Classical spins with compass, Dzyaloshinskii–Moriya and single-ion terms on the square lattice, with J₁, K₁, D₁ and A

The infinite square lattice consists of the integer points (x, y), with metric R² = x² + y². Each site has a classical unit vector S in three dimensions, and each pair of class 1 has the energy J₁ S·S′ + K₁(n·S)(n·S′) + D₁ n·(S×S′). For the separation (x, y) from S to S′, n is the shortest integer vector along (x, y, 0). Each site adds A S_z².

class | R² | example | pairs per site
1 | 1 | (0,0) to (1,0) | 2

Bound the ground-state energy per site, E₀, for (J₁, K₁, D₁, A) = (1, 3, 1, −1), (−3, 1, 3, −1), (−1, 5, −5, 2) and (3, −5, 2, 1).

Decimal bounds are rounded outwards (lower ones down, upper ones up). Gaps come from the printed bounds.

The Luttinger–Tisza method relaxes |S| = 1 on every site to ⟨|S|²⟩ = 1 on average. The energy is then a quadratic form in Fourier modes, so E₀ ≥ min λ(k), where λ is the lowest eigenvalue of Λ = ½ Σ M e^(ik·r), summed over the separations r, with M the matrix of a bond S·MS′ (and twice the single-ion matrix at r = 0). Here k·r = ux + vy. The nonzero upper entries are
Λ(x,x) = J₁(cos u + cos v) + K₁ cos u
Λ(x,z) = −D₁ i sin v
Λ(y,y) = J₁(cos u + cos v) + K₁ cos v
Λ(y,z) = D₁ i sin u
Λ(z,z) = J₁(cos u + cos v) + A

Symmetric points of the zone, with some exact eigenvalues, are:
k₁ = (0°, 0°): 2J₁ + K₁ (×2), 2J₁ + A
k₂ = (180°, 0°): −K₁, K₁, A
k₃ = (180°, 180°): −2J₁ − K₁ (×2), A − 2J₁

For (1, 3, 1, −1), the largest singular value of M is 4 in class 1, and the single-ion term is at least −1, so term by term E₀ ≥ −2·4 − 1 = −9.
In floating point, λ = 1, −3, −5 at the symmetric points. The least found is −5, at k₃. A grid of N steps along each reciprocal period misses at most B(2π/N)²/8, where B sums bounds on Λ's second derivatives in those phases. With B = 8, the grids N = 8, 64, 8192 (refined only where needed, in interval arithmetic) each have the least λ = −5, and so prove E₀ ≥ −5.62, −5.0097, −5.0001, in 0.1 s.
Collinear spins with periods (1,1), (1,−1), pointing along [1,0,0] at (0,0); [−1,0,0] at (1,0), have energies per site, coupling by coupling, of (−2, −3, 0, 0) and E = −5. So −5.0001 ≤ E₀ ≤ −5. Relative to the size of the upper bound, the gaps were 80% (terms) and 0.0020% (Luttinger–Tisza, all from the grid and rounding).

For (−3, 1, 3, −1), the largest singular value of M is √18 in class 1, and the single-ion term is at least −1, so term by term E₀ ≥ −2·√18 − 1 ≥ −9.49.
Here λ = −7, −1, 5 at the symmetric points. The least found is −7.6032, at k = (35°, 35°). With B = 12, the grids N = 8, 64, 8192 have the least λ = −7.5082, −7.6018, −7.6032, and so prove E₀ ≥ −8.44, −7.617, −7.6033. The eigenvector there is elliptical, with axis ratio 0.69.
Coplanar spins, optimized in the 31-site cell with periods (1,1), (−15,16) (directions not listed), have energies (−4.86424, 0.32647, −2.39340, −0.59614) and E ≤ −7.5273. So −7.6033 ≤ E₀ ≤ −7.5273. The gaps were 26% (terms) and 1.0% (Luttinger–Tisza).

For (−1, 5, −5, 2), the largest singular value of M is √26 in class 1, and the single-ion term is at least 0, so term by term E₀ ≥ −2·√26 ≥ −10.20.
Here λ = 0, −5, −3 at the symmetric points. The least found is −6.7241, at k = (180°, 76.1°). With B = 12, the grids N = 8, 64, 8192 have the least λ = −6.6033, −6.7199, −6.7241, and so prove E₀ ≥ −7.53, −6.735, −6.7242. The eigenvector there is elliptical, with axis ratio 0.51.
Coplanar spins with periods (2,0), (1,2), pointing along [−887,0,−462] at (0,0); [887,0,462] at (1,0); [−887,0,462] at (0,1); [887,0,−462] at (1,1), have energies (1, −3.93301, −4.09707, 0.42680) and E ≤ −6.6032. So −6.7242 ≤ E₀ ≤ −6.6032. The gaps were 54% (terms) and 1.8% (Luttinger–Tisza).

For (3, −5, 2, 1), the largest singular value of M is √13 in class 1, and the single-ion term is at least 0, so term by term E₀ ≥ −2·√13 ≥ −7.22.
Here λ = 1, −5, −5 at the symmetric points. The least found is −5, at k₂ and k₃. With B = 10, the grids N = 8, 64, 8192 each have the least λ = −5, and so prove E₀ ≥ −5.78, −5.013, −5.0001.
Collinear spins with periods (1,1), (1,−1), pointing along [0,0,1] at (0,0); [0,0,−1] at (1,0), have energies (−6, 0, 0, 1) and E = −5. So −5.0001 ≤ E₀ ≤ −5. The gaps were 44% (terms) and 0.0020% (Luttinger–Tisza, all from the grid and rounding).